A local average in the repulsive lattice gas on the trellis lattice

The infinite trellis lattice has sites A and B in each cell (x,y). The bonds are A–A(1,0), A–B, A–B(−1,0), A–B(0,−1), B–B(1,0) and their translates, where a bare letter means cell 0. Each site holds n = 0 or 1 particles. The Boltzmann weight has a factor (1/2)^(nᵢnⱼ) for each bond. Bound ⟨nᵢ⟩ on site A, averaged over the lattice's symmetries, in any periodic Gibbs state.

Bounds are rounded outwards (lower ones down, upper ones up), and the gaps between them come from the printed numbers.

Averaging over lattice symmetries keeps a state Gibbs. In a Gibbs state any finite set of free sites has Boltzmann probabilities given its boundary (the Dobrushin–Lanford–Ruelle equations), but the boundary's distribution is unknown. So any quantity's average lies between its least and greatest conditional mean, and terms that average to zero by symmetry may be added to it first. The tables give these conditional means, with one boundary state for each distinct row of means, and in each ⟨X⟩ is the wanted average.

Let site 0 = A be free, with the boundary 1 = A(1,0), 2 = A(−1,0), 3 = B, 4 = B(−1,0), 5 = B(0,−1). Take X = n₀, Y = (n₁ + n₂ + n₃ + n₄ + n₅)/5, V = (n₀n₃ + n₀n₄)/2 and W = (n₁n₃ + n₂n₄)/2. By symmetry ⟨X⟩ = ⟨Y⟩ and ⟨V⟩ = ⟨W⟩.
boundary | odds 0:1 | X | Y | V | W | X − (2/5)(X − Y) | X − (13/34)(X − Y) + (2/21)(V − W)
00000 | 1:1 | 1/2 | 0 | 0 | 0 | 0.300 | 21/68
00001 | 2:1 | 1/3 | 1/5 | 0 | 0 | 7/25 | 0.282
00010 | 2:1 | 1/3 | 1/5 | 1/6 | 0 | 7/25 | 0.298
00011 | 4:1 | 1/5 | 2/5 | 1/10 | 0 | 7/25 | 0.286
00110 | 4:1 | 1/5 | 2/5 | 1/5 | 0 | 7/25 | 0.296
00111 | 8:1 | 1/9 | 3/5 | 1/9 | 0 | 0.307 | 0.3086
01001 | 4:1 | 1/5 | 2/5 | 0 | 0 | 7/25 | 0.276
01010 | 4:1 | 1/5 | 2/5 | 1/10 | 1/2 | 7/25 | 0.238
01011 | 8:1 | 1/9 | 3/5 | 1/18 | 1/2 | 0.307 | 0.256
01101 | 8:1 | 1/9 | 3/5 | 1/18 | 0 | 0.307 | 0.303
01110 | 8:1 | 1/9 | 3/5 | 1/9 | 1/2 | 0.307 | 0.261
01111 | 16:1 | 1/17 | 4/5 | 1/17 | 1/2 | 0.355 | 0.300
11001 | 8:1 | 1/9 | 3/5 | 0 | 0 | 0.307 | 0.298
11011 | 16:1 | 1/17 | 4/5 | 1/34 | 1/2 | 0.355 | 0.297
11110 | 16:1 | 1/17 | 4/5 | 1/17 | 1 | 0.355 | 0.253
11111 | 32:1 | 1/33 | 1 | 1/33 | 1 | 0.418 | 0.3087
X − (2/5)(X − Y) is least at 00001, 00010 and four other rows, so ⟨X⟩ ≥ 7/25. X − (13/34)(X − Y) + (2/21)(V − W) is greatest at 00000, so ⟨X⟩ ≤ 21/68.

Let sites 0 = B(−1,0) and 1 = A be free, with the boundary 2 = A(−1,0), 3 = A(−1,1), 4 = B, 5 = B(−2,0), 6 = A(1,0), 7 = B(0,−1). Take X = (n₀ + n₁)/2, Y = (n₂ + n₃ + n₄ + n₅ + n₆ + n₇)/6, V = n₀n₁ and W = (n₀n₂ + n₁n₄)/2. By symmetry ⟨X⟩ = ⟨Y⟩ and ⟨V⟩ = ⟨W⟩.
boundary | odds 00:01:10:11 | X | Y | V | W | X − (8/33)(X − Y) − (13/38)(V − W) | X − (9/46)(X − Y) − (7/25)(V − W)
000000 | 2:2:2:1 | 3/7 | 0 | 1/7 | 0 | 0.276 | 2453/8050
000001 | 4:2:4:1 | 4/11 | 1/6 | 1/11 | 0 | 0.285 | 0.300
000011 | 8:2:8:1 | 6/19 | 1/3 | 1/19 | 0 | 0.302 | 0.304
000101 | 8:4:4:1 | 5/17 | 1/3 | 1/17 | 0 | 0.284 | 0.285
000111 | 16:4:8:1 | 7/29 | 1/2 | 1/29 | 0 | 0.292 | 0.282
001000 | 8:4:4:1 | 5/17 | 1/6 | 1/17 | 5/34 | 0.293 | 0.294
001001 | 16:4:8:1 | 7/29 | 1/3 | 1/29 | 5/58 | 0.281 | 0.274
001011 | 32:4:16:1 | 11/53 | 1/2 | 1/53 | 5/106 | 0.288 | 0.273
001100 | 16:8:4:1 | 7/29 | 1/3 | 1/29 | 9/58 | 0.305 | 0.293
001101 | 32:8:8:1 | 9/49 | 1/2 | 1/49 | 9/98 | 0.285 | 0.266
001111 | 64:8:16:1 | 13/89 | 2/3 | 1/89 | 9/178 | 0.286 | 0.259
010111 | 32:8:8:1 | 9/49 | 2/3 | 1/49 | 0 | 0.294 | 0.272
011100 | 32:16:4:1 | 11/53 | 1/2 | 1/53 | 17/106 | 0.327 | 0.304
011101 | 64:16:8:1 | 13/89 | 2/3 | 1/89 | 17/178 | 0.301 | 0.272
011111 | 128:16:16:1 | 17/161 | 5/6 | 1/161 | 17/322 | 0.298 | 0.261
101000 | 32:8:8:1 | 9/49 | 1/3 | 1/49 | 9/49 | 0.276 | 0.259
101001 | 64:8:16:1 | 13/89 | 1/2 | 1/89 | 13/89 | 0.278 | 0.253
101011 | 128:8:32:1 | 21/169 | 2/3 | 1/169 | 21/169 | 0.296 | 0.264
101101 | 128:16:16:1 | 17/161 | 2/3 | 1/161 | 17/161 | 0.2756 | 0.243
101111 | 256:16:32:1 | 5/61 | 5/6 | 1/305 | 5/61 | 0.291 | 0.251
111111 | 512:32:32:1 | 33/577 | 1 | 1/577 | 33/577 | 0.305 | 0.257
X − (8/33)(X − Y) − (13/38)(V − W) is least at 101101, so ⟨X⟩ ≥ 0.2756. X − (9/46)(X − Y) − (7/25)(V − W) is greatest at 000000, so ⟨X⟩ ≤ 2453/8050.

Using every such identity gives a linear program for the boundary states' probabilities. Each row below adds one set of free sites, which replaces any that it contains. Gaps are relative to |⟨nᵢ⟩|, which is 0.288 at the last row's midpoint.
region added | unknowns | ⟨nᵢ⟩ ≥ | ⟨nᵢ⟩ ≤ | gap | time
each single site | 20 | 0.280 | 0.302 | 7.6% | <0.01 s
B(−1,0), A | 36 | 0.282 | 0.301 | 6.6% | <0.01 s
A, A(1,0) | 108 | 0.2848 | 0.2907 | 2.0% | 0.02 s
B(0,−1), A | 184 | 0.2848 | 0.2904 | 1.9% | 0.04 s
A, B, A(1,0) | 148 | 0.2848 | 0.2903 | 1.9% | 0.02 s
B(−1,0), A, A(1,0) | 404 | 0.2869 | 0.2894 | 0.87% | 0.2 s
B(−1,0), A, B, A(1,0) | 212 | 0.2869 | 0.2894 | 0.87% | 0.04 s
A, B, A(1,0), B(1,0), A(2,0) | 348 | 0.2874 | 0.2891 | 0.59% | 0.1 s
B(0,−1), A(1,−1), B(1,−1), A, B, A(1,0) | 560 | 0.28783 | 0.28882 | 0.34% | 0.6 s
A, B, A(1,0), B(1,0), A(2,0), B(2,0), A(3,0) | 1,344 | 0.28796 | 0.28849 | 0.18% | 10 s

In row 8, the range is [0.1625, 0.4264] from one region and its own symmetries alone, [0.2859, 0.2915] with identities between single sites and [0.2872, 0.2891] with those between pairs. With the weight (1/2)^(nᵢnⱼ) changed to w^(nᵢnⱼ), row 8 gives [0.2165, 0.2248] at w = 1/5, [0.2454, 0.2498] at w = 1/3, [0.3400, 0.3405] at w = 2/3 and [0.3934, 0.3935] at w = 4/5.